Testing a local energy checked on a grid for a quadratic-plus-quartic potential in three dimensions

(a) A particle in three dimensions has H = −∇² + V with V = 2r⁴ − r²/4 (ħ²/2m = 1). E₀ is its lowest energy with angular momentum ℓ = 3. Writing ψ = r³Yf(r), with Y a spherical harmonic, makes f a radial function in 9 dimensions, with ∇²f = f″ + 8f′/r and weight r⁸. Let C be the least value of Hξ/ξ at r = 1, 2 and 3, where ξ > 0 stands for f and has −ξ′/ξ = r² + 2. Prove or refute the claim E₀ ≥ C.
(b) As in (a), with V = 2r⁴ − r².

Bounds are rounded outwards (lower ones down, upper ones up). Gaps and percentages come from the rounded numbers as printed.

(a) The local energy is 2r⁴ − r²/4 + (10r + 16/r) − (r⁴ + 4r² + 4) = r⁴ − 17r²/4 + 10r − 4 + 16/r, with the values
  r = 1: 1 − 17/4 + 10 − 4 + 16 = 75/4
  r = 2: 16 − 17 + 20 − 4 + 8 = 23
  r = 3: 81 − 153/4 + 30 − 4 + 16/3 = 889/12
so C = 75/4 = 18.75. But at r = 3/2 it is 81/16 − 153/16 + 15 − 4 + 32/3 = 103/6, which is lower, so Barta's inequality with ξ does not give C.

Take f = φ = √r·e^(−3r²/2), so that f′/φ = 1/(2r) − 3r. Averaging over the normalized φ², ⟨rⁿ⁺²⟩/⟨rⁿ⟩ = (n + 10)/6, so ⟨1/r²⟩ = 3/4, ⟨r²⟩ = 5/3 and ⟨r⁴⟩ = 10/3. Then
  kinetic = ⟨9r² − 3 + 1/(4r²)⟩ = 15 − 3 + 3/16 = 195/16
  potential = ⟨2r⁴ − r²/4⟩ = 20/3 − 5/12 = 25/4
and E₀ ≤ 195/16 + 25/4 = 295/16 < 18.44. That is less than C, so the claim is false.

A valid lower bound. For real W(r), integrating ‖f′ + Wf‖² by parts gives H = A†A + U, with A = d/dr + W and U = V + div W − W², where div W = W′ + 8W/r (it is enough to treat f that vanish near r = 0). As A†A ≥ 0, E₀ ≥ inf U, and a number lies under U if the difference can be written with no negative term. With W = ar, U = 2r⁴ − (a² + 1/4)r² + 9a, and inf U is largest near a = 2.59. For W = 5r/2,
  div W = 45/2 and W² = 25r²/4
  U = 2r⁴ − 13r²/2 + 45/2
  U − 86/5 = 2r⁴ − 13r²/2 + 53/10 = 2(r² − 13/8)² + 3/160 ≥ 0
so E₀ ≥ 86/5 = 17.2.

So 17.20 ≤ E₀ ≤ 18.44, a gap of 6.7% of the height above the bottom of the well (18.4). Numerically (uncertified) E₀ ≈ 18.393. On the same scale the lower bound misses it by 6.5%, and the upper by 0.26%. C = 18.75 lies above the numerical E₀ by 1.9% of that scale.

(b) The local energy is 2r⁴ − r² + (10r + 16/r) − (r⁴ + 4r² + 4) = r⁴ − 5r² + 10r − 4 + 16/r, with the values
  r = 1: 1 − 5 + 10 − 4 + 16 = 18
  r = 2: 16 − 20 + 20 − 4 + 8 = 20
  r = 3: 81 − 45 + 30 − 4 + 16/3 = 202/3
so C = 18. But at r = 3/2 it is 81/16 − 45/4 + 15 − 4 + 32/3 = 743/48, which is lower, so Barta's inequality with ξ does not give C.

Take f = φ = r e^(−3r²/2), so that f′/φ = 1/r − 3r. Averaging over the normalized φ², ⟨rⁿ⁺²⟩/⟨rⁿ⟩ = (n + 11)/6, so ⟨1/r²⟩ = 2/3, ⟨r²⟩ = 11/6 and ⟨r⁴⟩ = 143/36. Then
  kinetic = ⟨9r² − 6 + 1/r²⟩ = 33/2 − 6 + 2/3 = 67/6
  potential = ⟨2r⁴ − r²⟩ = 143/18 − 11/6 = 55/9
and E₀ ≤ 67/6 + 55/9 = 311/18 < 17.278. That is less than C, so the claim is false.

A valid lower bound. With W = br² + a, U = (2 − b²)r⁴ − (2ab + 1)r² + 10br − a² + 8a/r, and inf U is largest near a = 0.996 and b = 1.38. For W = 11r²/8 + 1,
  div W = 55r/4 + 8/r and W² = 121r⁴/64 + 11r²/4 + 1
  U = 7r⁴/64 − 15r²/4 + 55r/4 − 1 + 8/r
  r(U − 1699/100) = 7r⁵/64 − 15r³/4 + 55r²/4 − 1799r/100 + 8 = (r − 6/5)²[(r − 5/2)²(7r/64 + 259/320) + 549r/6400 + 107721/416000] + (49/260)(r − 236/175)² ≥ 0
so E₀ ≥ 1699/100 = 16.99.

So 16.990 ≤ E₀ ≤ 17.278, a gap of 1.7% of the height above the bottom of the well (17.3). Numerically (uncertified) E₀ ≈ 17.1376. On the same scale the lower bound misses it by 0.85%, and the upper by 0.81%. C = 18 lies above the numerical E₀ by 5.0% of that scale.